Delsarte–Yudin and Cohn–Woo three-point bounds for 16 axes on ℝP¹¹ with the image-screened repulsion 1/r − 1/√(r² + 0.25)

N = 16 undirected axes in ℝ¹² act as classical particles. Two at an angle θ have the distance r = sin θ. The energy E sums 1/r − 1/√(r² + 0.25) over all 120 pairs, and E₀ is its minimum.

Bounds are rounded outwards (lower ones down, upper ones up). The percentages that pairs and triples leave or close come from the printed bounds.

Write 1/r − 1/√(r² + 0.25) as f(t), with t = cos²θ. The zonal polynomials of ℝP¹¹ are P₁ = (12t − 1)/11, P₂ = (224t² − 84t + 3)/143, P₃ = (384t³ − 288t² + 48t − 1)/143, P₄ = (12672t⁴ − 14784t³ + 5040t² − 504t + 7)/2431, … By the addition theorem, each structure factor S_k = 1 + (1/8) Σ_pairs P_k(t) is a sum of squares. For h = Σ c_k P_k,
E = 128 c₀ − 8 h(1) + Σ_pairs (f − h) + 8 Σ_(k≥1) c_k S_k,
so E₀ ≥ 128 c₀ − 8 h(1) if h ≤ f and c₁, c₂, … ≥ 0.

Where should h touch f? The uniform moments are ⟨t^j⟩ = 1/12, 1/56, … If S₁ to S_m vanished, a particle's 15 partners would have Σ t^j = 16⟨t^j⟩ − 1 = 1/3, −5/7, … up to j = m. Rule m, the Gauss or Radau quadrature for these sums, puts w partners at each root t of a polynomial. As f's derivatives are nonnegative, its Hermite interpolant there is an h ≤ f. Each has c_k ≥ 0, and proves E₀ ≥ 8 Σ w f. The last column is the rule's own 1 + Σ w P_(m+1)(t), which no real configuration can make negative. All entries are calculated from the unrounded t and w.
m | polynomial | t (w) | f(t) | lower bound | S_(m+1)
1 | 45t − 1 | 0.022 (15) | 0.1088 | 13.05774 | 1.1
At m = 2, the rule has a root outside (0, 1). Rule 1 has S₃ = 0.99, S₄ = 0.99, S₅ = 1.0, S₆ = 0.99, S₇ = 1.0, and nothing negative up to k = 12, so by duality those degrees add nothing.

The tangent at t = 0.02 is, to 7 decimals,
h = 0.1084829 + 0.1488516(t − 0.02)
= 0.1055059 + 0.1488516t
= 0.1179102 + 0.1364473 P₁.
Here f − h = (t − 0.02)² f⁽²⁾(ξ)/2 ≥ 0, h(1) = 0.2543575 and E₀ ≥ 13.0576.

Rule 1 needs equiangular axes with Σ_z (x·z)(z·y) = (4/3) x·y. Among the 14 triangles on a pair, positive minus negative products of cosines would number (−2/3)/√t = −4.4721, so 4.764 would be positive, which isn't an integer. About one particle, each of its partners would see others at azimuthal cosines 0.13 (×4.764), −0.175 (×9.236), so (from the unrounded values) their structure factors on S¹⁰ would start 0, 0, 1.25, 1.13, 0.92, 1.

For three distinct particles x, y, z let u = x·y, v = x·z, p = y·z − uv and q = (1 − u²)(1 − v²). The zonal polynomials of the azimuths about x become Q₀ = 1, Q₁ = p, Q₂ = (11p² − q)/10, Q₃ = (13p³ − 3pq)/10, Q₄ = (65p⁴ − 26p²q + q²)/40, Q₅ = (17p⁵ − 10p³q + pq²)/8, … Averaged over triples, for i, j of the parity of k, M_k[i, j] = 14⟨u^i v^j Q_k⟩ + ⟨u^(i+j) (1 − u²)^k⟩ is positive semidefinite, by the same addition theorem, and the Gram determinant requires q ≥ p². A semidefinite program adds this up to total degree D, and interval arithmetic verifies its bound (D = 20 lost precision and is left out).
D | moments | nearest shells t (w) with w > 0.06, uncertified | lower bound | seconds
8 | 14 | 0.02 (15) | no gain | 0.2
12 | 33 | 0.02 (15) | no gain | 0.5
16 | 63 | 0.02 (15) | no gain | 1.1

The best of 1000 numerical descents has, numerically, 9 kinds of site, with t from 0.0004 to 0.064. Its verified energy gives 13.05774 ≤ E₀ ≤ 13.06399. Random positions average 14.637, so the correlation energy (the amount that the upper bound saves) is 1.573. Pairs alone leave 0.40% of the correlation energy. Triples close 0% of that at D = 8, 0% at D = 12 and 0% at D = 16, leaving 0.40%.